Ground-state bootstrap of a Fermi–Pasta–Ulam–Tsingou chain with fixed ends

On the whole of ℝ², with ħ = 1, H = ½(p_x² + p_y²) + V and
  V = −[x² + (y − x)² + y²] + 0.25[x⁴ + (y − x)⁴ + y⁴] + 0.5(x² + y²).
Bound the ground energy E₀ on both sides.

Bounds, including derived ones, are rounded outwards (lower ones down, upper ones up). Widths and growth factors come from the printed numbers, and keep two significant digits.

Expanded, V = 0.5x⁴ − x³y + 1.5x²y² − xy³ + 0.5y⁴ − 1.5x² + 2xy − 1.5y². The ground state is invariant under (x, y) → (−x, −y) and (x, y) → (y, x). The partial derivatives of V are
  V_x = 2x³ − 3x²y + 3xy² − y³ − 3x + 2y
  V_y = −x³ + 3x²y − 3xy² + 2y³ + 2x − 3y
Stationarity, ⟨[H, O]⟩ = 0, gives
  O = xp_x: ⟨p_x²⟩ = 2⟨x⁴⟩ − 3⟨x³y⟩ + 3⟨x²y²⟩ − ⟨xy³⟩ − 3⟨x²⟩ + 2⟨xy⟩
So E₀ = ⟨ε⟩, with ε = 1.5x⁴ − 3x³y + 4.5x²y² − 3xy³ + 1.5y⁴ − 3x² + 4xy − 3y².

Every state has ⟨O†O⟩ ≥ 0, and the ground state also has ⟨O†[H, O]⟩ ≥ 0, as O cannot lower its energy. For O = ∂_x + W, with a polynomial W, these are ⟨P⟩ ≥ 0 and ⟨N⟩ ≥ 0, where
  P = xV_x + W² − W_x, N = ½V_xx − 2WV_x + 0.5|∇W|², and likewise in the other variables.

From below:
  O = ∂_x + 0.7x + 0.2y: P₁ = 2x⁴ − 3x³y + 3x²y² − xy³ − 2.51x² + 2.28xy + 0.04y² − 0.7
  O = ∂_y + 0.2x + 0.7y: P₂ = −x³y + 3x²y² − 3xy³ + 2y⁴ + 0.04x² + 2.28xy − 2.51y² − 0.7
  ε − 0.5P₁ − 0.5P₂ = 0.5x⁴ − x³y + 1.5x²y² − xy³ + 0.5y⁴ − 1.765x² + 1.72xy − 1.765y² + 0.7
This equals −0.97 + vᵀGv, where the positive pivots of G's Gaussian elimination show that it is a sum of squares:
  v = (y², xy, x², 1), G = [0.5, −0.5, 0.48, −0.8825; −0.5, 0.54, −0.5, 0.86; 0.48, −0.5, 0.5, −0.8825; −0.8825, 0.86, −0.8825, 1.67], pivots ≈ 0.50, 0.040, 0.029, 0.026
Hence E₀ ≥ −0.97.

From above:
  O = ∂_x + 2.2x: N₃ = −8.8x⁴ + 13.2x³y − 13.2x²y² + 4.4xy³ + 16.2x² − 11.8xy + 1.5y² + 0.92
  O = ∂_y + 2.2y: N₄ = 4.4x³y − 13.2x²y² + 13.2xy³ − 8.8y⁴ + 1.5x² − 11.8xy + 16.2y² + 0.92
  −ε − 0.172N₃ − 0.172N₄ = 0.0136x⁴ − 0.0272x³y + 0.0408x²y² − 0.0272xy³ + 0.0136y⁴ − 0.0444x² + 0.0592xy − 0.0444y² − 0.31648
This equals −0.38 + vᵀGv:
  v = (y², xy, x², 1), G = [0.0136, −0.0136, 0.009, −0.0222; −0.0136, 0.0228, −0.0136, 0.0296; 0.009, −0.0136, 0.0136, −0.0222; −0.0222, 0.0296, −0.0222, 0.06352], pivots ≈ 0.014, 0.0092, 0.0053, 0.019
Hence E₀ ≤ 0.38.

Give weight 1 to x and y and weight 2 to each momentum. Both conditions, for all O up to a total weight, and stationarity, for products of two such O, form a semidefinite program in the moments. Its least and greatest ⟨H⟩ bound E₀, and its duals are checked exactly. The width between the bounds is relative to the zero-point energy, E₀ − min V ≈ 1.32.

constraints | free moments | lower | upper | width | seconds
⟨V⟩ with position moments only | 5 | −1.3889 | none | — | 0.02
weight 2, without ⟨O†[H, O]⟩ ≥ 0 | 5 | −0.85 | none | — | 0.03
weight 2 (8 operators) | 5 | −0.85 | 0.32 | 0.89 | 0.06
weight 3 (16 operators) | 10 | −0.096 | 0.19 | 0.22 | 0.08
weight 4 (30 operators) | 16 | −0.06488 | −0.039 | 0.020 | 0.1
weight 5 (50 operators) | 25 | −0.0645543 | −0.064512 | 3.2×10⁻⁵ | 0.3
weight 6 (80 operators) | 35 | −0.06455107 | −0.06455092 | 1.1×10⁻⁷ | 1

Trial states give E₀ ≤ 0.05 (Hartree product) and E₀ ≤ −0.06455103 (44 oscillator states a variable). The bootstrap's upper bound passes the first at weight 4.

With constraints left out at weight 5, each bound's distance from the opposite end of the best interval, [−0.06455107, −0.06455103], grows by the factor in brackets:

restriction | lower | upper
momenta appear in no product | −0.119 (×17000) | 0.24 (×7800)
no product of two momenta | −0.06481 (×79) | −0.052 (×320)
no O above weight 2 mixes variables | −0.113 (×15000) | 0.14 (×5200)
⟨O†O⟩ only without momenta | −0.06507 (×160) | −0.0597 (×120)
⟨O†[H, O]⟩ ≥ 0 only to weight 4, stationarity kept | −0.06488 (×100) | −0.039 (×650)

The same constraints bound other means. The further columns are uncertified.

mean of | certified at weight 5 | a loose optimum at weight 2, without ⟨O†[H, O]⟩ ≥ 0 | Hartree product state
x² | [0.60951, 0.60954] | 0.78 | 0.51
xy | [0.07823, 0.07828] | −0.20 | 0 within 10⁻⁴
x⁴ | [0.92399, 0.92404] | 1.02 | 0.64
p_x² | [0.51431, 0.51436] | 0.34 | 0.54

O = x + y − 0.05x³ − 0.03x²y − 0.03xy² − 0.05y³ has zero mean, ⟨O[H, O]⟩ ≤ 0.8003 and ⟨O²⟩ ≥ 1.1204, so E₁ − E₀ ≤ 0.715 (diagonalization gives 0.713). The variance of x is at least 0.609, so the dipole sum rule makes its polarizability at least 4 × 0.609² ≥ 1.483. The harmonic approximation min V + ½Σω, with min V ≈ −1.389 and ω ≈ 0.82, 3.16, gives 0.601, which is provably too high.